Sums of squares for a spin-½ chain with XXX, ZXZ, XZ and ZX terms

Each site n ∈ ℤ has a spin ½, with Pauli matrices Xₙ, Yₙ, Zₙ, and

H = Σₙ [−XₙXₙ₊₁Xₙ₊₂ − ZₙXₙ₊₁Zₙ₊₂ − 0.5 (XₙZₙ₊₁ + ZₙXₙ₊₁)].

Bound the ground-state energy per site, e, by writing H as a constant plus squares.

Bounds are rounded outwards (lower ones down, upper ones up), but values after ≈ are rounded to the nearest. Gaps come from the printed numbers.

Term by term, e ≥ −3. Anticommuting terms do better, with a term shared among its translates where that helps: (−0.25X₁Z₂ − 0.25X₂Z₃)² = 0.125 and (−X₁X₂X₃ − 0.5Z₁X₂ − Z₂X₃Z₄)² = 2.25, so e ≥ −√0.125 − 1.5 ≥ −1.854.

A square A†A has a nonnegative mean, and a Pauli string's lies in [−1, 1]. Write ≃ for equality once summed over translates.
A = 9 − 2X₂Z₃ − 4X₃Z₄ − 5Z₁X₂Z₃ − 5X₂X₃X₄ has A†A = 151 + 20Z₁ − 36X₂Z₃ − 72X₃Z₄ − 90Z₁X₂Z₃ − 90X₂X₃X₄ ≃ 151 + 20Z₁ − 108X₁Z₂ − 90X₁X₂X₃ − 90Z₁X₂Z₃.
B = 11 − 2Z₃ − 3Z₁X₂ − 2Z₂X₃ − 6X₁X₂X₃ − 6Z₂X₃Z₄ has B†B = 210 − 44Z₃ + 24Z₄ − 66Z₁X₂ − 44Z₂X₃ − 132X₁X₂X₃ + 12Z₁X₂Z₃ − 132Z₂X₃Z₄ ≃ 210 − 20Z₁ − 110Z₁X₂ − 132X₁X₂X₃ − 120Z₁X₂Z₃.
The summand of H is then ≃ (1/222) A†A + (1/222) B†B − 361/222 − (1/74) X₁Z₂ − (1/222) Z₁X₂ − (2/37) Z₁X₂Z₃, so e ≥ −361/222 − 1/74 − 1/222 − 2/37 = −377/222 ≈ −1.6982.

Matrix-product states of bond dimension χ give e ≤ −1.432 (χ = 2), −1.496 (χ = 4) and −1.498 (χ = 8 to 32). From its unrounded means, the best has ⟨A†A⟩ = 17 and ⟨B†B⟩ = 20.4. With their weights these contribute 0.077 + 0.092 = 0.169 to its excess of about 0.200 over −377/222, and the leftover strings the rest. The best product state found has −1.299, which puts the correlation energy at about 0.199. Gaps to −1.498 below are fractions of that.

A semidefinite program finds the best squares built from all strings, of limited length, in a window of sites, with leftover terms of H bounded by their size:

most factors | most sites spanned | window | strings | e ≥ | gap | time
1 | 1 | 4 | 13 | −3 | 755% | 0.01 s
1 | 1 | 12 | 37 | −3 | 755% | 0.02 s
2 | 2 | 4 | 40 | −1.675 | 89% | 0.02 s
2 | 2 | 10 | 112 | −1.655 | 79% | 0.3 s
2 | 3 | 6 | 100 | −1.565 | 34% | 0.2 s
3 | 3 | 4 | 112 | −1.645 | 74% | 0.1 s
3 | 3 | 6 | 208 | −1.546 | 24% | 2 s
2 | 3 | 10 | 184 | −1.553 | 28% | 2 s

So −1.546 ≤ e ≤ −1.498. The lower bound comes from the row (3, 3, 6), by a separate certificate that is not printed. The row (2, 3, 6) falls from −1.565 to −1.592 when the squares may not use Xₙ anywhere, −1.585 without ZₙZₙ₊₂, −1.584 without XₙXₙ₊₁, −1.583 without Yₙ, −1.569 without YₙXₙ₊₁, −1.569 without XₙYₙ₊₁, −1.568 without XₙZₙ₊₁ and −1.568 without ZₙXₙ₊₁. Other strings, which it uses no more than these, were not tested.

uncertified mean | best row's optimum | trial state
XₙXₙ₊₁Xₙ₊₂ | 0.472 | 0.397
ZₙXₙ₊₁Zₙ₊₂ | 0.662 | 0.615
XₙZₙ₊₁ | 0.411 | 0.487
ZₙXₙ₊₁ | 0.411 | 0.487
Zₙ | 0.406 | 0.493